Magnetization steps of spins 1/2 on an 11-site fragment of the triangular lattice

All 11 sites have spin s = 1/2. H = Σ J Sᵢ·Sⱼ over 14 bonds:
J = 1 on 1–3, 2–4, 2–5, 3–4, 3–6, 4–5, 4–6, 6–7, 6–8, 7–8, 7–10, 8–9, 8–11, 9–11
Bound the lowest energy E(S) of each total spin. With M the total Sᶻ, which M are provably the ground state's in H − hM?

Bounds on E(S) are rounded outwards (lower ones down, upper ones up), and the largest ε is rounded up. Gaps, steps and percentages come from the printed numbers.

The polarized state has E(11/2) = 14×0.25 = 3.5. A magnon Σ uᵢS⁻ᵢ lowers this by ε if εuᵢ = Σⱼ J sⱼ(uᵢ − uⱼ). Here Σⱼ J sⱼ is 0.5 on {1,10}, 1 on {2,5,9,11}, 1.5 on {3,7} and 2 on {4,6,8}, which leads to ε(ε − 3/2)³(ε³ − 3ε² + (5/4)ε − 1/8)(ε⁴ − (13/2)ε³ + (55/4)ε² − (41/4)ε + 33/16) = 0. The largest ε is the top root of ε⁴ − (13/2)ε³ + (55/4)ε² − (41/4)ε + 33/16, just under 2.8319. Magnons are bosons whose hard cores and SᶻSᶻ repulsion (J > 0) only raise the energy, so E(11/2 − k) ≥ 3.5 − 2.8319k, and ε is the saturation field.

For S = 7/2, split H − (46/31)M into solvable pieces, whose minima add up to a lower bound. S(A) sums the spins on the sites A, and a ⊗ b → c gives the sizes of two spins and of their sum. M′ is a piece's own M:
  (23/31) S₁·S₃ − (23/31)M′ is least at 1/2 ⊗ 1/2 → 0: (23/31)×(−3/4) − (23/31)×0 = −69/124; likewise S₇·S₁₀
  (9/31) S₂·S₅ − (9/31)M′ is least at 1/2 ⊗ 1/2 → 0: (9/31)×(−3/4) − (9/31)×0 = −27/124; likewise S₉·S₁₁
  (8/31) S₃·S(1,6) − (12/31)M′ is least at 1/2 ⊗ 1 → 1/2: (8/31)×(−1) − (12/31)×(1/2) = −14/31; likewise S₇·S(6,10)
  (1/31) S₄·S(2,3,5) − (2/31)M′ is least at 1/2 ⊗ 3/2 → 1: (1/31)×(−5/4) − (2/31)×1 = −13/124; likewise S₈·S(7,9,11)
  (1/31) S₄·S(2,5,6) − (2/31)M′ is least at 1/2 ⊗ 3/2 → 1: (1/31)×(−5/4) − (2/31)×1 = −13/124; likewise S₈·S(6,9,11)
  (7/31) S₄·S(2,3,5,6) is least at 1/2 ⊗ 2 → 3/2: (7/31)×(−3/2) = −21/62; likewise S₈·S(6,7,9,11)
  (11/31) S(2,4,5)² − (33/31)M′ is least at spin 1/2: (11/31)×(3/4) − (33/31)×(1/2) = −33/124; likewise S(8,9,11)²
  (23/62) S(3,4,6)² − (9/31)M′ is least at spin 1/2: (23/62)×(3/4) − (9/31)×(1/2) = 33/248; likewise S(6,7,8)²
Bonds in several pieces get their full J: 23/31 + 8/31 = 1 on 1–3, 3–6; 22/31 + 7/31 + 2×1/31 = 1 on 2–4; 22/31 + 9/31 = 1 on 2–5; 23/31 + 7/31 + 1/31 = 1 on 3–4, 4–6 (and bonds equivalent by symmetry). The pieces' fields total 23/31 + 12/31 = 35/31 on 1, 10; 33/31 + 9/31 + 2×2/31 = 46/31 on 2, 4, 5, 8, 9, 11; 23/31 + 12/31 + 9/31 + 2/31 = 46/31 on 3, 7; 2×12/31 + 2×9/31 + 2×2/31 = 46/31 on 6. The field missing on single spins costs at most 2×(11/31)×(1/2) = 11/31. Subtract the squares' s(s+1) terms, 405/124. The sum is −2×69/124 − 2×27/124 − 2×14/31 − 2×13/124 − 2×13/124 − 2×21/62 − 2×33/124 + 2×33/248 − 11/31 − 405/124 = −461/62, so at M = S, E(S) ≥ −461/62 + (46/31)S.

A moment bound minimizes ⟨H⟩ requiring only ⟨O†O⟩ ≥ 0 for spin polynomials O of a given degree (at degree 3, scalars and vectors on connected sites), and that S² acts as S(S+1) in the moments used. From degree 2 it also uses two facts about a sector's lowest state: ⟨[H, Sᵢ·Sⱼ×Sₖ]⟩ = 0, and ⟨[O, [H, O]]⟩ ≥ 0 for O = Σ c Sᵢ·Sⱼ. At S = 7/2 the sizes are 21 (<0.1 s), 277 (0.2 s) and 455 (0.4 s) moments. Certified bounds on E(S), with the pieces retuned for each S:
S | multiplets | magnons ≥ | pieces ≥ | degree 1 ≥ | degree 2 ≥ | degree 3 ≥ | trial ≤
9/2 | 10 | 0.668 | 0.500 | −3.510 | 0.667 | 0.668 | 0.669
7/2 | 44 | −2.164 | −2.242 | −4.648 | −1.622 | −1.616 | −1.614
5/2 | 110 | −4.996 | −3.500 | −5.382 | −2.863 | −2.747 | −2.725
3/2 | 165 | −7.828 | −4.500 | −5.838 | −3.766 | −3.706 | −3.696
1/2 | 132 | −10.660 | −4.500 | −6.001 | −4.179 | −4.174 | −4.173

Relative to the spectrum's width, about 3.5 + 4.173 = 7.673, the worst gaps to the trial energies are 85% for magnons (at S = 1/2), 10% for pieces (at S = 3/2), 54% for degree 1 (at S = 9/2), 1.8% for degree 2 (at S = 5/2) and 0.29% for degree 3 (at S = 5/2).

M = S is lowest wherever its trial energy − hS is below the lower bound − hS′ of every other spin S′. That proves these steps below saturation:
  M = 1/2 between h = 0 and −3.706 + 4.173 = 0.467
  M = 3/2 between h = −3.696 + 4.174 = 0.478 and −2.747 + 3.696 = 0.949
  M = 5/2 between h = −2.725 + 3.706 = 0.981 and −1.616 + 2.725 = 1.109
  M = 7/2 between h = −1.614 + 2.747 = 1.133 and 0.668 + 1.614 = 2.282
  M = 9/2 between h = 0.669 + 1.616 = 2.285 and 3.5 − 0.669 = 2.831
The widest of these, at 7/11 of the full M, spans 41% of the saturation field.